Be₂⁷⁺ at a bond length of 15, lowest δu state: finding a lower bound with a short, complete proof

An electron moves around two fixed nuclei on the z axis: A, of charge 4, at z = −7.5, and B, of charge 4, at z = 7.5. Its distances are a from A and b from B. E is the lowest level with angular momentum 2 about the z axis that is odd in z. In atomic units, without the constant Coulomb energy between A and B,
  H = −∇²/2 + V, with V = −4/a − 4/b.
A large variational calculation gives a computed E, which guides the searches but is not used in the proofs. The task is to prove a lower bound without a basis set, and to find an upper bound.

Use the prolate spheroidal coordinates λ = (a + b)/15 and μ = (a − b)/15, and let p = λ² − μ², so that λ ≥ 1, −1 ≤ μ ≤ 1 and V = −16λ/(15p). The lowest state is unique and has no nodes beyond those that its symmetry forces, so it is χ times a function of λ and μ that is even in μ, where χ = (x + iy)²z. As ∇²χ = 0, ∇²(χf) = χΔf, where Δf = ∇²f + 2∇χ·∇f/χ. Then
  |∇λ|² = 4(λ² − 1)/(225p), |∇μ|² = 4(1 − μ²)/(225p), ∇λ·∇μ = 0, Δλ = 32λ/(225p) − 8/(225λp), Δμ = 8/(225μp) − 32μ/(225p).

The local energy of φ = χ exp(−S) is
  W = Hφ/φ = V + ΔS/2 − |∇S|²/2.
For any state ψ of this form, integration by parts gives ⟨ψ|H − W|ψ⟩ = ∫|∇ψ − ψ∇φ/φ|²/2 ≥ 0, so E ≥ inf W (Barta's inequality). Here S must be finite inside the region. It may have cusps, but no kink across a surface, which would add a delta function to W. To be checked by hand, the proof must be short, so allow at most 15 terms in the numerator of W minus a constant, as one fraction in λ and μ. Limits are for ε → 0⁺. Proved bounds are rounded outwards, the window comes from the printed bounds, and its percentage is rounded up.

A beam search adds simple terms to S one at a time, within that limit, with constants sized from the variational calculation. At each step it keeps up to three forms of S, judged by their gap to the computed E and the length of the numerator, and in all it tries about 20. The steps below retrace the winning form, and show in hindsight that all but the last fall short of the final bound. Each new term is compared with others that are picked afterwards, from those that do clearly worse, or from the best few of those that are too long for the search.

Start with S = αλ, for which
  W = −4α/(225λp) − 2α²(λ² − 1)/(225p) + 16(α − 15)λ/(225p).
A search over simple configurations finds a few that bound inf W from above.
  At λ = 1 + ε, μ = 1 (at B), εW tends to C₁ = 2α/75 − 8/15, which must not be negative.
  At λ = 1/ε + 1, μ = 1 (far away, on the axis, on the side of B), W tends to W₁ = −2α²/225.
So inf W ≤ W₁ + 10C₁ = −2α²/225 + 4α/15 − 16/3 = −10/3 − 2(α − 15)²/225. Whatever the coefficients, that is at most −3.3.

Some candidates for a term βf, with all the coefficients optimized (computed):
  f | terms in the numerator | best β | inf W
  ln(λ² + μ²) | 15 | no gain (meaning under about 1% of what is left to gain)
  μ⁴ | 8 | −3.0 | −1.27
  ln(1 + λ² − μ²) | 19 | 7.3 | −1.31
  1/λ² | 9 | −0.51 | −3.25
Another candidate within the limit, ln(1 + μ²), does better at this step. But the winning form has f = μ⁴, for which Δf = 16(5μ² − 11μ⁴)/(225p), so that S = αλ + βμ⁴ and
  W = −4α/(225λp) − 2α²(λ² − 1)/(225p) + 16(α − 15)λ/(225p) + 8βμ²(1 − μ²)/(75p) + 16βμ²/(225p) − 64βμ⁴/(225p) − 32β²μ⁶(1 − μ²)/(225p).

Some candidates for a term γf, with all the coefficients optimized (computed):
  f | terms in the numerator | best γ | inf W
  1/λ² | 12 | −0.070 | −1.256
  μ⁴/λ² | 18 | −0.12 | −1.256
  ln(0.5 + μ²) | 15 | −5.3 | −1.161
  ln(1 + λ² − μ²) | 28 | 4.9 | −1.252
  λμ² | 14 | −0.21 | −1.262
  1/λ | 10 | −0.19 | −1.256
The winning form has f = ln(0.5 + μ²), for which Δf = (24(1 − 3μ²)/(0.5 + μ²) + 16(μ⁴ − μ²)/(0.5 + μ²)²)/(225p), so that S = αλ + βμ⁴ + γ ln(0.5 + μ²).
The optimum has α ≈ 11.1, β ≈ −0.487 and γ ≈ −5.30. To leave room to round the coefficients, aim for E ≥ −1.162. No short proof of that is found, nor of E ≥ −1.163, so settle for E ≥ −1.167. The best bound proved along the way is E ≥ −1.163, with S = 167λ/15 − μ⁴/2 − 53 ln(0.5 + μ²)/10, but its proof is not short enough to check by hand.

Round the coefficients to fractions one at a time, optimizing the rest again. Repeat with larger denominators, and keep the shortest proof found. With S = 11.15λ − 0.5μ⁴ − 5.3 ln(0.5 + μ²),
  p(V + 1.167) = 1167λ²/1000 − 16λ/15 − 1167μ²/1000
  pΔS/2 = 892λ/1125 − 223/(1125λ) − 4μ²/45 + 44μ⁴/225 − 106/(375(0.5 + μ²)) + 106μ²/(125(0.5 + μ²)) + 212μ²/(1125(0.5 + μ²)²) − 212μ⁴/(1125(0.5 + μ²)²)
  p|∇S|²/2 = 49729(λ² − 1)/45000 + 2(1 − μ²)(−2μ³ − 10.6μ/(0.5 + μ²))²/225
The variables separate, as p(W + 1.167) = F + G with
  F = −223/(1125λ) + 49729/45000 − 308λ/1125 + 1393λ²/22500
  G = −11303μ²/9000 + 44μ⁴/225 − 106/(375(0.5 + μ²)) + 106μ²/(125(0.5 + μ²)) + 212μ²/(1125(0.5 + μ²)²) − 212μ⁴/(1125(0.5 + μ²)²) − 2(1 − μ²)(−2μ³ − 10.6μ/(0.5 + μ²))²/225
Numerically, F is lowest near λ = 1.00, at 0.6950, and G near μ = 0.88, at −0.6927. As p > 0, it is enough to prove F ≥ 0.694 and G ≥ −0.694.
Clearing the denominators of F,
  N = 45000λ(F − 0.694) = −8920 + 18499λ − 12320λ² + 2786λ³
Put λ = 1 + v, with v ≥ 0. Then
  N = 45 + 2217v − 3962v² + 2786v³
Rounding each coefficient down gives N ≥ 5Q, where
  Q = 9 + 440v − 800v² + 540v³
    Its terms come closest to cancelling near v = 0.92, so try simple squares, including some that are small there, and choose among them by linear programming:
    = 10v(6 − 7v)² + 9 + 80v + 40v² + 50v³
Clearing the denominators of G,
  M = 45000(1 + 2μ²)²(0.694 + G) = 5790 − 52011μ² + 172236μ⁴ − 226380μ⁶ + 98240μ⁸ + 6400μ¹²
Using the symmetry, take 0 ≤ μ ≤ 1. Then
  M = 5790 − 52011μ² + 172236μ⁴ − 226380μ⁶ + 98240μ⁸ + 6400μ¹²
    Its terms come closest to cancelling near μ² = 0.78, so try simple squares, including some that are small there, and choose among them by linear programming:
    = 480(3 − 13μ² + 12μ⁴)² + 5(1 − μ²)(2 − 9μ² + 9μ⁴)²(73 + 6μ⁴) + 400μ⁶(7 − 9μ²)² + 50μ⁶(3 − 5μ⁴)² + μ⁴(1 − μ²)²(531 + 7427μ² + 558μ⁴ + 724μ⁶) + 10 + 29μ² + 60μ⁴ + 456μ¹⁴
In the final forms, every term is a product of squares and of factors that are nonnegative in the allowed ranges, so W ≥ −1.167 everywhere, and E ≥ −1.167.

For an upper bound, try ψ = χP exp(−S), with S = αλ and P a polynomial. With the parameters optimized (computed), a constant polynomial gives −0.8691. Add up to three more terms, one at a time, for as long as each closes at least 5% of the gap to the computed E and leaves the working short.
For the first of them, seven candidates are tried. The best, and a few of those that do clearly worse, would give:
  λ: −0.8691
  μ²: −1.0435
  λμ²: −1.0431
  λ³: −0.8691
  μ⁴: −1.1126
Keep μ⁴.
The other six are tried for the next term, and are listed in the same way:
  λ: −1.1126
  λ²: −1.1126
  μ²: −1.1298
Keep μ².
The other five are tried for the next term. The best, λ²μ², would give −1.1298, which gains too little, so it is not kept.

Take S = 11λ and P = 1 + 28μ⁴ − 9μ². By the variational principle E ≤ ⟨WP² + |∇P|²/2⟩/⟨P²⟩, where ⟨X⟩ is the mean of X with weight |χ|² exp(−2S). Here
  W = V + ΔS/2 − |∇S|²/2 = −2(22/λ − 121 + 32λ + 121λ²)/(225p)
  P² = 1 − 18μ² + 137μ⁴ − 504μ⁶ + 784μ⁸
  |∇P|²/2 = 8(81μ² − 1089μ⁴ + 4144μ⁶ − 3136μ⁸)/(225p)
The volume element times |χ|² is proportional to λ²μ²(1 − μ²)²(λ² − 1)²(λ² − μ²), with μ from 0 to 1 and λ from 1 to ∞. Every integrand is then a polynomial times exp(−kλ), and the integrals Aₙ of λⁿ exp(−kλ) obey Aₙ = A₀ + nAₙ₋₁/k.
With the exact means, ⟨P²⟩ ≈ 8.44400 and ⟨WP² + |∇P|²/2⟩ ≈ −9.53437, which proves E ≤ −1.1291.

Together, −1.167 ≤ E ≤ −1.1291, a window of 0.0379. The continuum for this symmetry starts at 0, so the state is bound, and the window is at most 3.4% of its binding energy.